Error bounds on the dipole moment μ_z of nicotinic acid

Nicotinic acid, C₆H₅NO₂, has the SMILES OC(=O)c1cccnc1, whose order numbers its heavy atoms. It is held planar, with these (y, z) in Å: O1 (−0.97, −2.53), C2 (0.26, −1.95), O3 (1.28, −2.60), C4 (0.19, −0.46), C5 (−1.01, 0.25), C6 (−0.96, 1.64), C7 (0.29, 2.26), N8 (1.46, 1.59), C9 (1.39, 0.26), H on O1 (−0.81, −3.49). The other hydrogens lie on the outer bisectors, with C–H = 1.09 Å. Ĥ is the Coulomb Hamiltonian of 8 of its 10 valence π electrons (56 electrons in all are frozen) in 8 orbitals: π₂² π₃² π₄² π₅² of Hartree–Fock (RHF) in 6-31G, and the 4 virtual π combinations closest to the STO-3G space. Its rounded integrals define a finite-basis problem, not the continuum one. Energies are in mEh, with totals counted from E(RHF) = −434.116 Eh. The Fock levels are π₂ −559 (24% on N8), π₃ −498 (47% on O3), π₄ −402 (33% on C5), π₅ −371 (29% on C6), π₆ 134 (23% on C7), π₇ 190 (33% on C9), π₈ 270 (34% on C2) and π₉ 432 (22% on C4). Percentages are uncertified weights of orbitals on atoms and, below, of vectors in excitations i → a of the RHF determinant (only the largest are listed).

ψ is the lowest of 1764 ¹A′ states (in Cs), and A is the dipole moment μ_z, Σqz over all charges q, about the centre of nuclear charge (in D). Operators are projected on these states. Atomic orbitals are the valence STO-3G functions, projected on all valence π orbitals, inactive ones included, and Löwdin-orthogonalized. Enclose ⟨A⟩ in ψ from the means E, a and standard deviations σ, Δ of Ĥ, A in trial states φ: configuration interaction truncated by excitation rank. A sharp floor under the second level may be used. Bounds are rounded outwards. Widths are taken from the printed bounds; other table entries, intermediate steps and diagnostics use unrounded values.

As an exception, ratios quoted in the text come from the printed numbers. Bounds on sin θ and the margin after ± are rounded up, and the worst-case cos θ down.

The one-electron matrix of A has the rounded eigenvalues −12.1, −9.1, −8.8, −2.4, −2.2, 1.5, 9, 11.2, and the frozen electrons add 9.8. Filling the unrounded ones from either end with 4 pairs gives A₋ = −56 ≤ A ≤ A₊ = 49. Shell by shell, RHF gives 9.838 (frozen electrons) − 2×4.955 (π₂) + 2×9.925 (π₃) − 2×4.679 (π₄) − 2×5.008 (π₅) ≈ 0.40. The determinant's Δ² = 2×3.57² (π₅ → π₆) + 2×2.80² (π₄ → π₇) + 2×1.91² (π₄ → π₆) + 2×1.59² (π₅ → π₇) + … ≈ 7.42², and its σ² = 260² is 8.1% π₄ π₅ → π₆ π₇, 7.5% π₄² → π₇² and 6.6% π₂ π₄ → π₇ π₉. The second ¹A′ level (25% π₅ → π₇), rounded down, is β = 144. A verified Cholesky factorization of Ĥ − β plus a rank-one term proves that only ψ lies below it (this step needs the whole matrix, and is not timed below).

Write ψ = φ cos θ + χ sin θ, with χ ⊥ φ. Any admixture of levels above β adds to the spread of φ's energy, so (Temple, Eckart) tan θ ≤ σ/(β − E), which for CISD is 97.23/(144 + 78.7): at worst, sin θ = 0.4002 and cos θ = 0.9164. If B ⪰ 0 has mean b in φ, Cauchy–Schwarz gives ⟨B⟩ ≥ ⟨ψ|B|φ⟩²/b ≥ (b cos θ − Δ sin θ)²/b for a positive bracket (Weinhold). Here a = 0.2 and Δ = 6.365. For B = A + 56 the bracket is 56.2×0.9164 − 6.365×0.4002 = 49.0, so ⟨A⟩ ≥ −56 + 49.0²/56.2 ≈ −14. For B = 49 − A the bracket is 48.8×0.9164 − 6.365×0.4002 = 42.2, so ⟨A⟩ ≤ 49 − 42.2²/48.8 ≈ 13. Without Δ, the bound a ± (A₊ − A₋) sin θ = 0.2 ± 42.1 is 3.1 times as wide.

The same steps for each trial state, with the milliseconds taken to find it, give:
φ | dimension | ms | E | σ | a | Δ | sin θ ≤ | lower | upper
RHF | 1 | <0.1 | 0.0 | 260 | 0.4 | 7.42 | 0.875 | −49 | 44
CISD | 153 | 2 | −78.7 | 97.2 | 0.2 | 6.36 | 0.401 | −14 | 13
CISDT | 569 | 20 | −80.1 | 89.9 | 0.1 | 6.29 | 0.373 | −12 | 12
CISDTQ | 1195 | 160 | −85.4 | 19.6 | 0.1 | 6.14 | 0.0852 | −1.4 | 1.5
CISDTQ5 | 1611 | 410 | −85.5 | 16.4 | 0.1 | 6.14 | 0.0714 | −1.1 | 1.2
CISDTQ56 | 1747 | 520 | −85.6 | 1.70 | 0.06 | 6.14 | 0.00742 | −0.04 | 0.16

The RHF value, 0.403, is first excluded by CISDTQ56, and that proves that correlation in this space lowers ⟨A⟩ by 0.24 to 0.45 D. The sign of ⟨A⟩ is left open. The width at CISDTQ56 is 58% of 0.342, the distance from RHF's 0.403 to the uncertified true 0.061.

Diagonalization (uncertified) gives E₀ = −85.57 and ⟨A⟩ = 0.061, and locates the slack. For some of the trial states, the table compares the bound on sin θ that an exact E₀ would allow with the true value, and then shows what the error χ is made of and how much it changes ⟨A⟩:
φ | E − E₀ | Eckart's √((E − E₀)/(β − E₀)) | true sin θ | χ | unsigned cosine of χ and (A − a)φ | linear term, sin 2θ ⟨χ, Aφ⟩ | ⟨A⟩ − a
CISD | 6.9 | 0.18 | 0.078 | 61% quadruples | 0.089 | −0.088 | −0.096
CISDT | 5.4 | 0.16 | 0.066 | 86% quadruples | 0.044 | −0.037 | −0.045
CISDTQ | 0.17 | 0.027 | 0.0087 | 59% 6-fold excitations | 0.035 | −0.0038 | −0.0040
CISDTQ5 | 0.11 | 0.022 | 0.0068 | 95% 6-fold excitations | 0.014 | −0.0012 | −0.0014
CISDTQ56 | 0.00084 | 0.0020 | 0.00050 | 63% 8-fold excitations | 0.0032 | −2.0×10⁻⁵ | −2.1×10⁻⁵

At CISDT, the bound on sin θ is 5.7 times the truth: it allows for an error only 230 above E₀, while the root-mean-square excitation is 1360. For CISDT, (A − a)φ is 89% singles and χ mainly quadruples, and taking the two as parallel overstates the linear term 23-fold.

With CISDTQ56's sin θ ≤ 0.00742, other observables are bounded too:
observable | range | RHF | a | Δ | lower | upper
π population of C5, the number of electrons in its atomic orbital | [0.02, 2] | 0.88 | 0.916 | 0.595 | 0.907 | 0.926
spatial extent, Σr² over the 8 active electrons, about the centre of nuclear charge (in a₀²) | [78, 187] | 144.54 | 143.90 | 10.5 | 143.73 | 144.06